Torsional levels of chloro(fluoromethyl)silane

Let φ be the Cl–Si–C–F dihedral angle of chloro(fluoromethyl)silane (SMILES FC[SiH2]Cl). In cm⁻¹, on 2π-periodic functions,

H = −(d/dφ)F(d/dφ) + V, F = 1.25 + 0.23 cos φ + 0.17 cos 2φ + 0.05 cos 3φ,
V = 521 + 232 cos φ + 95 cos 2φ + 384 cos 3φ.

V was fitted to MP2/def2-TZVP energies along a relaxed scan (rms error 4 cm⁻¹), and F to the inverse reduced moment of inertia; the rounded numbers define H. Let E₀ < E₁ < … be the levels whose states are even in φ. Bound the ground level E₀ and the spacings above it, and find what they prove about the shape of chloro(fluoromethyl)silane. All claims are about this model, not about experiment.

Bounds, including derived ones, the tabulated min U and any figure marked "at least", are rounded outwards (lower ones down, upper ones up). Percentages come from the printed numbers.

Between 0° and 180°, V peaks at 0° (1232.0) and 119° (741.7). The well at 66° has V = 186.589 and V″ = 3448.75, so its harmonic quantum is √(2·1.18259·3448.75) = 90.316 and its harmonic ground level 231.747. The well at 180° has V = 0.000 and V″ = 3308.00, so its harmonic quantum is √(2·1.14000·3308.00) = 86.846 and its harmonic ground level 43.423.

For any S(φ), Barta's inequality with exp S gives E₀ ≥ min U, where U = V − (FS′)′ − FS′². A cosine series S makes U a polynomial in cos φ, whose minimum is checked by Sturm's theorem.

S = −13 cos φ gives U ≈ 422.6 + 209.3 cos φ + 183.9 cos 2φ + 386.2 cos 3φ + 5.9 cos 4φ + 2.1 cos 5φ, with the minima 17.7 at 67° and 14.8 at 180°.

S = −17.58 cos φ + 4.98 cos 2φ gives a U with the minima 42.9489 at 77° and 42.7145 at 173°.

S = −17.30326 cos φ + 5.62142 cos 2φ + 0.252702 cos 3φ gives a U with the minima 42.76698 at 81°, 42.76669 at 169° and 42.76667 at 180°.

cosines in S | best min U found | distance to the upper bound 42.768071, relative to the zero-point energy 42.8 | time
1 | 14.8 | 65% | 70 ms
2 | 42.714 | 0.13% | 100 ms
3 | 42.7666 | 0.0034% | 200 ms
4 | 42.768070 | 2.3×10⁻⁶% | 300 ms

Excited levels need another argument. Keep cos mφ for m ≤ M. Within the omitted waves H ≥ 1.07m², and only the first 3 of them couple back, so a finite matrix bounds every level from below. That floor passes E₂ only from m ≈ √(231.3/1.07) = 14.7. The upper ends are Ritz values, and the results after this table use M = 36. Rows that would repeat the one above are left out.

M | E₀ | E₂ | time
6 | [−73, 74] | [29, 409] | 5 ms
12 | [30, 45] | [121, 243] | 9 ms
18 | [42.744, 42.784] | [231.00, 231.31] | 10 ms
24 | [42.768043, 42.768105] | [231.280328, 231.280409] | 20 ms
30 | [42.768070, 42.768071] | [231.280371, 231.280372] | 20 ms

The lowest harmonic level, 43.423, is too high by at least 0.65.

With E₁ in [208.3738, 208.3739], the spacing E₁ − E₀ is 165.60 to 165.61. The same truncation works in the other sector, where the bounds are subtracted before rounding. Among sin mφ, the lowest level is 84.187 to 84.188 above E₀. E₀ is about 698.9 below the lowest peak, at 119°.

Which levels belong to the well at 66°? A Ritz vector's residual, over the certified distance to the neighbouring levels, bounds the error in any probability (Davis–Kahan), here by 9×10⁻⁵. The weights from 0° to 119°, with its symmetric images, are:

level | energy | weight
E₀ | [42.768070, 42.768071] | ≤ 0.001
E₁ | [208.3738, 208.3739] | ≤ 0.001
E₂ | [231.280371, 231.280372] | ≥ 0.999

So E₂ is the first of these levels to lie mostly in that range, and it is below the well's rim, 741.7. That conformer of chloro(fluoromethyl)silane is 188.51 to 188.52 cm⁻¹ above the ground level. Against the well at 180°, the minima alone would say 186.59, and the harmonic levels 188.32.

Gaps and ratios use the printed bounds unless stated. Intermediate decimals and uncertified values are each rounded from full precision, but the harmonic levels and the differences between wells use the printed ones.